Two protons and six neutrons in the 0h11/2 shell with a Gaussian force: bounds on the lowest I = 2, T = 2 level

Two protons and six neutrons occupy one j = 11/2 orbit, a finite basis of 24 states. In MeV,
H = −2 n₀ − 1.93 n₁ − 1.82 n₂ − 1.67 n₃ − 1.52 n₄ − 1.38 n₅ − 1.26 n₆ − 1.19 n₇ − 1.16 n₈ − 1.2 n₉ − 1.34 n₁₀ − 1.73 n₁₁,
where n_J counts the pairs of angular momentum J = 0, …, 11 (isospin 1 for even J, 0 for odd). The pair energies come, scaled and rounded, from an attraction ∝ exp(−r²/μ²) that is the same in all partial waves, with μ = 2 in units of the oscillator length. Bound E, the lowest of the 94 levels with total spin I = 2 and isospin T = 2.

Bounds are rounded outwards (lower ones down, upper ones up), and the certificate's collected terms down. Gaps and percentages come from the printed numbers.

⟨H⟩ depends only on the mean n_J ≥ 0, so minimizing it under any conditions that every state obeys bounds E from below. There are 8·7/2 = 28 pairs, so E ≥ 28·(−2) = −56. Written as a sum over pairs, T² fixes Y = n₀ + n₂ + n₄ + n₆ + n₈ + n₁₀ at T(T + 1)/2 + 3·8·6/8 = 21. Likewise I² fixes X = 2 n₁ + 6 n₂ + 12 n₃ + 20 n₄ + 30 n₅ + 42 n₆ + 56 n₇ + 72 n₈ + 90 n₉ + 110 n₁₀ + 132 n₁₁ at I(I + 1) + 8·6·j(j + 1) = 6 + 1716 = 1722. These sum rules give −49.33, at n₀ = 756/55, n₁₀ = 399/55 and n₁₁ = 7.

The square of the rank-k multipole operator (k = 2, …, 11) can't be negative. Recoupled into pairs, it is G_k = 8 + 2 Σ R_k(J) n_J ≥ 0, with R_k(J) = −12(−1)^J{11/2 11/2 J; 11/2 11/2 k} (a 6j symbol). The isovector one (k ≥ 1) is G′_k = 24 + 2 (Σ_(J even) − 3 Σ_(J odd)) R_k(J) n_J ≥ 0. The SO(5) quasi-spin Casimir gives n₀ = [(8 − v)(22 − v)/4 + t(t + 1) − 6]/12 at seniority v and reduced isospin t. State counting allows (v, t) = (2, 1), (4, 2), (4, 1), (6, 3) and (4, 0), with n₀ = 13/6, 3/2, 7/6, 7/6 and 1, and three more, down to 0, so n₀ ≤ 13/6.

Of these 22 inequalities the minimum violates twelve. Each step imposes the violated one that raises the bound most. Only the closest runners-up are named, and bounds come from the unrounded minima.
1. G₃ = 8 − (6006 n₀ + 4998 n₁ + 3198 n₂ + 1006 n₃ − 1058 n₄ − 2450 n₅ − 2730 n₆ − 1722 n₇ + 294 n₈ + 2358 n₉ + 2574 n₁₀ − 2178 n₁₁)/3003 is −20.6 there. Imposing G₃ ≥ 0 gives E ≥ −45.89, at n₂ ≈ 9.59, n₄ ≈ 5.72, n₁₀ ≈ 5.69 and n₁₁ = 7. In its place, G₁₁ (which was −19) would give −46.54, n₀ ≤ 13/6 would give −47.56 and G₅ (which was −23) would give −47.60.
2. G′₁ = 24 − (286 n₀ − 834 n₁ + 262 n₂ − 714 n₃ + 206 n₄ − 498 n₅ + 118 n₆ − 186 n₇ − 2 n₈ + 222 n₉ − 154 n₁₀ + 726 n₁₁)/143 is −31.2 there. Imposing G′₁ ≥ 0 gives E ≥ −44.25, at n₁ ≈ 2.15, n₂ ≈ 4.06, n₄ ≈ 9.01, n₁₀ ≈ 7.93 and n₁₁ ≈ 4.85. In its place, G₁₁ (which was −5.7) would give −44.87 and G′₃ (which was −4.3) would give −45.54.
3. G′₄ = 24 + (6006 n₀ − 12978 n₁ + 1614 n₂ + 3174 n₃ − 2593 n₄ + 7035 n₅ − 525 n₆ − 4977 n₇ + 2373 n₈ − 999 n₉ − 2871 n₁₀ − 3267 n₁₁)/3003 is −3.7 there. Imposing G′₄ ≥ 0 gives E ≥ −44.23, at n₀ ≈ 2.64, n₁ ≈ 1.81, n₃ ≈ 0.360, n₄ ≈ 10.47, n₁₀ ≈ 7.89 and n₁₁ ≈ 4.83. In its place, G₁₀ (which was −3.4) would give −44.25.
4. G₇ = 8 − (461890 n₀ + 100130 n₁ − 204782 n₂ − 132430 n₃ + 127585 n₄ + 135185 n₅ − 114855 n₆ − 107031 n₇ + 182055 n₈ − 102985 n₉ + 27775 n₁₀ − 3025 n₁₁)/230945 is −4.5 there. Imposing G₇ ≥ 0 gives E ≥ −44.22, at n₀ ≈ 1.51, n₁ ≈ 1.71, n₂ ≈ 1.93, n₃ ≈ 0.467, n₄ ≈ 9.63, n₁₀ ≈ 7.94 and n₁₁ ≈ 4.82. In its place, n₀ ≤ 13/6 would give −44.23.
Now all 22 hold. For a certificate, subtract the conditions with rounded multipliers, collect terms, and give all 28 pairs the lowest coefficient:
H ≥ H − 0.177 G₃ − 0.0563 G′₁ − 0.0082 G′₄ − 0.000173 G₇ − 0.384 (Y − 21) − 0.00281 (X − 1722)
≥ 9.9374 − 1.9335 n₀ − 1.9339 n₁ − 1.9338 n₂ − 1.9343 n₃ − 1.9343 n₄ − 1.8239 n₅ − 1.8752 n₆ − 1.5086 n₇ − 1.7362 n₈ − 1.2239 n₉ − 1.9342 n₁₀ − 1.9346 n₁₁
≥ 9.9374 − 28·1.9346 ≥ −44.24. The unrounded certificate, which isn't printed, proves the stronger −44.22.
Leaving out one group at a time, the linear program falls to −46.33 without the odd-rank G_k and to −44.82 without the G′_k, and can spare seniority or the even-rank G_k.

Trial states in this sector bound E from above. One of greatest G₂, with n_J ≈ 1.21, 0.49, 3.22, 1.27, 4.16, 1.00, 3.08, 0.24, 2.69, 0.54, 6.65, 3.46, gives E ≤ −41.86. The best I = 2, T = 2 vector in 2,957 determinants (80 ms), with n_J ≈ 1.29, 0.50, 3.21, 1.25, 4.05, 0.98, 3.09, 0.27, 2.74, 0.55, 6.62, 3.45, gives E ≤ −41.87. The best vector's excess of 2.37 MeV over −44.24 comes from the certificate's terms (multiplier times value in the unrounded state), led by 0.1984·2.74 for n₈ (23%), 0.0563·8.82 for G′₁ (21%), 0.7107·0.552 for n₉ (17%), 0.177·2.08 for G₃ (16%) and 0.0594·3.09 for n₆ (8%).

For O of the form a†a†a† (T1) or a†a†a (T2), the three-body terms of O†O + OO† ≥ 0 cancel, which leaves 61 matrix conditions on the n_J, of size ≤ 12. Step 4 violates 22, above all T2 at rank 17/2 and isospin 1/2. That one implies 29 n₀ − 19 n₁ − 12 n₂ + 42 n₃ − 20 n₄ + 44 n₅ + 27 n₆ + 18 n₇ + 23 n₈ + 6 n₉ − 11 n₁₀ + 16 n₁₁ ≥ 0, where step 4 has −195, and this cut alone gives −44.03. With all 61, a minimum (uncertified) has n_J ≈ 1.08, 0.71, 4.09, 1.30, 4.06, 0.63, 3.27, 0.00, 1.47, 0.30, 7.03, 4.07.
conditions | E ≥ | gap | time
sum rules | −49.33 | 219% | <1 ms
linear program | −44.22 | 69% | 4 ms
+ T1 | −44.22 | 69% | 40 ms
+ T2 | −42.82 | 28% | 80 ms
Gaps to the upper bound are shares of the 3.40 MeV of binding below −38.47, the mean energy of all T = 2 states. So −42.82 ≤ E ≤ −41.87 MeV, with the lower bound from the T2 row, whose own certificate isn't printed.

Adding ⟨H⟩ ≤ −41.87 and extremizing each n_J encloses its mean in the true lowest state.
J | linear program | + T1, T2
0 | 0.00 to 2.17 | 0.00 to 2.17
1 | 0.00 to 3.16 | 0.05 to 1.99
2 | 0.00 to 7.66 | 1.05 to 5.78
3 | 0.00 to 4.72 | 0.00 to 2.94
4 | 0.00 to 10.42 | 1.73 to 7.42
5 | 0.00 to 4.13 | 0.00 to 2.47
6 | 0.00 to 9.66 | 0.95 to 6.00
7 | 0.00 to 4.10 | 0.00 to 1.81
8 | 0.00 to 10.54 | 0.80 to 5.46
9 | 0.00 to 3.10 | 0.00 to 1.57
10 | 2.30 to 9.76 | 4.99 to 7.68
11 | 2.24 to 4.86 | 3.02 to 4.20
An average state of this isospin has n₁₁ = 161/78, so the lowest one has at least 1.4 times as many J = 11 pairs.